Two-electron density-matrix bounds for cis-hex-3-ene-1,5-diyne (C₆H₄) with C2–C3 at 1.7 Å, (10e, 10o)

The model geometry is planar C2v, with these bond lengths in Å: C1–C2, C5–C6 1.20; C2–C3, C4–C5 1.41; C3–C4 1.33; C1–H1, C6–H4 1.05; C3–H2, C4–H3 1.09. Angles: C2–C1–H1 180°, C1–C2–C3 180°, C4–C5–C6 180°, C5–C6–H4 180°, H2–C3–C4 121°, C2–C3–C4 124°. Dihedral: C2–C3–C4–C5 0°. From there C2–C3 is set to 1.7 Å, the pieces moving rigidly. H is the Coulomb Hamiltonian of 10 electrons in the 10 natural orbitals of a ¹A′ CASSCF/6-31G solution, with 15 inner orbitals (13 a′, 2 a″) kept full. This finite model is defined by its integrals in double precision, and its lower bounds say nothing about the continuum.

Orbitals (Cs labels; main atomic weights):
1 (a′): σ(C1–C2); C1 2s 39%, C2 2s 26%, C2 2p 20%
2 (a′): σ(C1–H1); C1 2p 48%, H1 1s 36%
3 (a′): σ(C2–C3); C3 2p 38%, C2 2p 31%, C2 2s 21%
4 (a″): π(C1–C2); C1 2p 50%, C2 2p 49%
5 (a′): in-plane π(C1–C2); C1 2p 50%, C2 2p 49%
6 (a′): in-plane π*(C1–C2); C2 2p 50%, C1 2p 49%
7 (a″): π*(C1–C2); C1 2p 49%, C2 2p 49%
8 (a′): σ*(C2–C3); C2 2s 35%, C3 2p 31%, C3 2s 14%
9 (a′): σ*(C1–C2, C1–H1); C1 2s 41%, H1 1s 37%
10 (a′): σ*(C1–C2, C1–H1); C1 2p 36%, C2 2p 22%, H1 1s 19%

The determinant Φ with occupations |2222200000⟩ lies at −229.2650 hartree. E is H's lowest singlet eigenvalue, in millihartree (mEh) from there, and −E will be called the correlation energy. How closely does each positivity condition bound E, and what does it forbid?

Energy bounds are rounded outwards (lower ones down, upper ones up). The gaps and percentages that follow come from the printed numbers, and are rounded down where marked ≥.

⟨H⟩ is linear in the one- and two-electron density matrices (the moments), so its minimum under conditions that every state obeys is a lower bound, here certified in interval arithmetic. The minimizing moments are called the optimum. With annihilators a, occupations n = a†a and their total N, ⟨B†B⟩ ≥ 0 for any linear combination B of monomials aa (D), a†a† (Q) or a†a (G). For aaa (T1) or a†aa (T2), the three-electron terms cancel in ⟨B†B + BB†⟩ ≥ 0. The moments are spin-invariant, and obey the sum rules ⟨X(N − 10)⟩ = ⟨XS_z⟩ = 0 for X = 1 or a†a. So the 10 electrons form 15 singlet and 30 triplet pairs, as do the 10 holes. The 1,526 distinct moments fill blocks of these sizes.
operators | A′ | A″
D, Q, spin 0 | 39 | 16
D, Q, spin 1 | 29 | 16
G, spin 0 | 68 | 32
G, spin 1 | 68 | 32
T1, spin 1/2 | 200 | 130
T1, spin 3/2 | 64 | 56
T2, spin 1/2 | 608 | 392
T2, spin 3/2 | 264 | 186

H couples Φ by V = 224 mEh to a function with occupations |2221111000⟩ that lies Δ = 1111 above it, so those two alone reach about Δ/2 − √(V² + Δ²/4) = −43. Full CI (9,996 ¹A′ functions) gives a state Ψ with the leading weights |2222200000⟩ 0.899, |2221111000⟩ 0.018, |2222020000⟩ 0.016, |2220202000⟩ 0.015, |2202200200⟩ 0.011, |2022200020⟩ 0.0034 and occupations 1.982, 1.979, 1.963, 1.933, 1.932, 0.069, 0.068, 0.040, 0.023, 0.012. Ψ proves E ≤ −162.835 and is numerically exact, so a lower bound's gap to that is its own slack. Among cheaper upper bounds, CISD (207 functions) gives −148.8, CISDT (1,091 functions) gives −149.5 and CISDTQ (3,425 functions) gives −162.27.

In the ladder, Pauli caps each spin orbital at one electron. An eigenvalue is the least value of a condition's mean square over B with coefficients of norm 1, and the last column has those below −10⁻⁵ of the next two conditions, at each optimum.
conditions | E ≥ | gap | gap over −E | seconds | eigenvalues
D | −7313 | 7150.165 | 4391% | 1.1 | Q −3.9, G −20
D+Pauli | −5120 | 4957.165 | 3044% | 1.0 | Q −1.0, G −5.0
DQ | −2573 | 2410.165 | 1480% | 1.0 | G −4.0, T1 −0.50
DG | −201.9 | 39.065 | 24% | 1.4 | Q −0.067, T1 −0.066
DQG | −191.2 | 28.365 | 17% | 1.6 | T1 −0.011, T2 −0.015
DQG+T1 | −173.11 | 10.275 | 6.3% | 3.7 | T2 −0.0030
DQG+T2 | −164.061 | 1.226 | 0.75% | 38 | –
DQG+T1+T2 | −164.061 | 1.226 | 0.75% | 42 | –

D alone lets orbital 2 [σ(C1–H1)] hold 3.89 electrons, and Pauli closes 31% of the D gap.

The D+Pauli optimum violates Q, for example on orbital 3 [σ(C2–C3)]. For B = a†₃↑a†₃↓, B†B = (1−n₃↑)(1−n₃↓) = 1 − n₃↑ − n₃↓ + n₃↑n₃↓ has the mean 0.015 in Ψ, but −0.818 in that optimum. In all, Q closes 51% of the D+Pauli gap. Imposing this inequality alone gives E ≥ −4922, or 7.8% of the gain from Q.

The DQ optimum violates G, for example on orbitals 4 [π(C1–C2)] and 7 [π*(C1–C2)]. For B = a†₄↑a₇↑, B†B = (1−n₄↑)n₇↑ = n₇↑ − n₄↑n₇↑ has the mean 0.030 in Ψ, but −1.500 in that optimum. In all, G closes 99% of the DQ gap. Imposing this inequality alone gives E ≥ −2500, or 3.1% of the gain from G. All of G on these 2 orbitals gives E ≥ −2468, or 4.4% of that gain.

The DG optimum violates Q, for example on orbitals 5 [in-plane π(C1–C2)] and 6 [in-plane π*(C1–C2)]. Take B₁ = a†₆↑a†₆↓ and B₂ = a†₅↑a†₅↓.
rounded mean of | Ψ | DG
B₁†B₁ = (1−n₆↑)(1−n₆↓) = 1 − n₆↑ − n₆↓ + n₆↑n₆↓ | 0.950 | 0.949
B₂†B₂ = (1−n₅↑)(1−n₅↓) = 1 − n₅↑ − n₅↓ + n₅↑n₅↓ | 0.019 | 0.015
B₁†B₂ = a₆↓a₆↑a†₅↑a†₅↓ = a†₅↑a†₅↓a₆↓a₆↑ | −0.130 | −0.143
In the last column the cross term's size exceeds the Cauchy–Schwarz limit √(0.949×0.015) = 0.119. For B = B₁ + 5B₂, ⟨B†B⟩ = 0.949 + 25×0.015 − 10×0.143 = −0.106, against 0.125 in Ψ. In all, Q closes 27% of the DG gap. Imposing this 2×2 block alone gains next to nothing. All of Q on these 2 orbitals gains next to nothing.

The DQG optimum violates T1, for example on orbitals 5 [in-plane π(C1–C2)] and 6 [in-plane π*(C1–C2)]. For B = a₆↑a₅↓a₅↑ (braces are anticommutators), {B†, B} = n₅↑n₅↓n₆↑ + (1−n₅↑)(1−n₅↓)(1−n₆↑) = 1 − n₅↑ − n₅↓ − n₆↑ + n₅↑n₅↓ + n₅↑n₆↑ + n₅↓n₆↑ has the mean 0.0017 in Ψ, but −0.0012 in that optimum. In all, T1 closes 64% of the DQG gap. Imposing this inequality alone gains next to nothing. All of T1 on these 2 orbitals gains next to nothing.

The DQG optimum violates T2, for example on orbitals 4 [π(C1–C2)], 6 [in-plane π*(C1–C2)] and 7 [π*(C1–C2)]. Take B₁ = a†₆↓a₇↑a₄↓ and B₂ = a†₆↑a₇↑a₄↑.
rounded mean of | Ψ | DQG
{B₁†, B₁} = n₄↓(1−n₆↓)n₇↑ + (1−n₄↓)n₆↓(1−n₇↑) = n₆↓ − n₄↓n₆↓ + n₄↓n₇↑ − n₆↓n₇↑ | 0.0086 | 0.0039
{B₂†, B₂} = n₄↑(1−n₆↑)n₇↑ + (1−n₄↑)n₆↑(1−n₇↑) | 0.0056 | 0.0036
{B₁†, B₂} = −[n₇↑ + (1−n₇↑)]a†₄↓a†₆↑a₆↓a₄↑ = −a†₄↓a†₆↑a₆↓a₄↑ | −0.0031 | −0.0061
In the last column the cross term's size exceeds the Cauchy–Schwarz limit √(0.0039×0.0036) = 0.0037. For B = B₁ + B₂, ⟨B†B + BB†⟩ = 0.0039 + 0.0036 − 2×0.0061 = −0.0047, against 0.0080 in Ψ. In all, T2 closes 96% of the DQG gap. Imposing this 2×2 block alone gains next to nothing. All of T2 on these 3 orbitals gains next to nothing.

T2 closes 88% of the DQG+T1 gap. Its eigenvalue −0.0030 at that optimum belongs to B = 0.20 n₃↓a₃↑ − 0.16 n₈↓a₈↑ + 0.16 a†₅↓a₆↓a₁↑ + 0.16 a†₄↓a₇↓a₁↑ + 0.15 n₃↓a₈↑ + …

The optima's moments, here and above, are uncertified. In this selection, n with no arrow counts both spins, and S is an orbital's spin.
rounded mean of | Ψ | DQG+T1+T2 | DQG+T1 | DQG | DQ
n₁ | 1.982 | 1.981 | 1.980 | 1.975 | 1.000
n₂ | 1.979 | 1.979 | 1.975 | 1.973 | 1.000
n₃ | 1.963 | 1.963 | 1.960 | 1.956 | 1.000
n₄ | 1.933 | 1.931 | 1.925 | 1.919 | 1.000
n₅ | 1.932 | 1.930 | 1.923 | 1.918 | 1.000
n₆ | 0.069 | 0.071 | 0.076 | 0.083 | 1.000
n₇ | 0.068 | 0.070 | 0.074 | 0.081 | 1.000
n₈ | 0.040 | 0.041 | 0.047 | 0.049 | 1.000
n₉ | 0.023 | 0.024 | 0.027 | 0.032 | 1.000
n₁₀ | 0.012 | 0.012 | 0.012 | 0.015 | 1.000
a†₆↑a†₆↓a₅↓a₅↑ | −0.130 | −0.131 | −0.131 | −0.132 | −1.180
a†₇↑a†₇↓a₄↓a₄↑ | −0.128 | −0.129 | −0.129 | −0.130 | −1.180
a†₈↑a†₈↓a₃↓a₃↑ | −0.107 | −0.107 | −0.109 | −0.116 | −0.015
S₅·S₆ | −0.013 | −0.013 | −0.014 | −0.014 | 1.499
S₄·S₅ | −0.008 | −0.009 | −0.011 | −0.015 | 0.000

So −164.061 ≤ E ≤ −162.835. CISD provably holds at least 148.8/191.2 ≥ 77.8% of the correlation energy by DQG, and 148.8/164.061 ≥ 90.6% by DQG+T1+T2.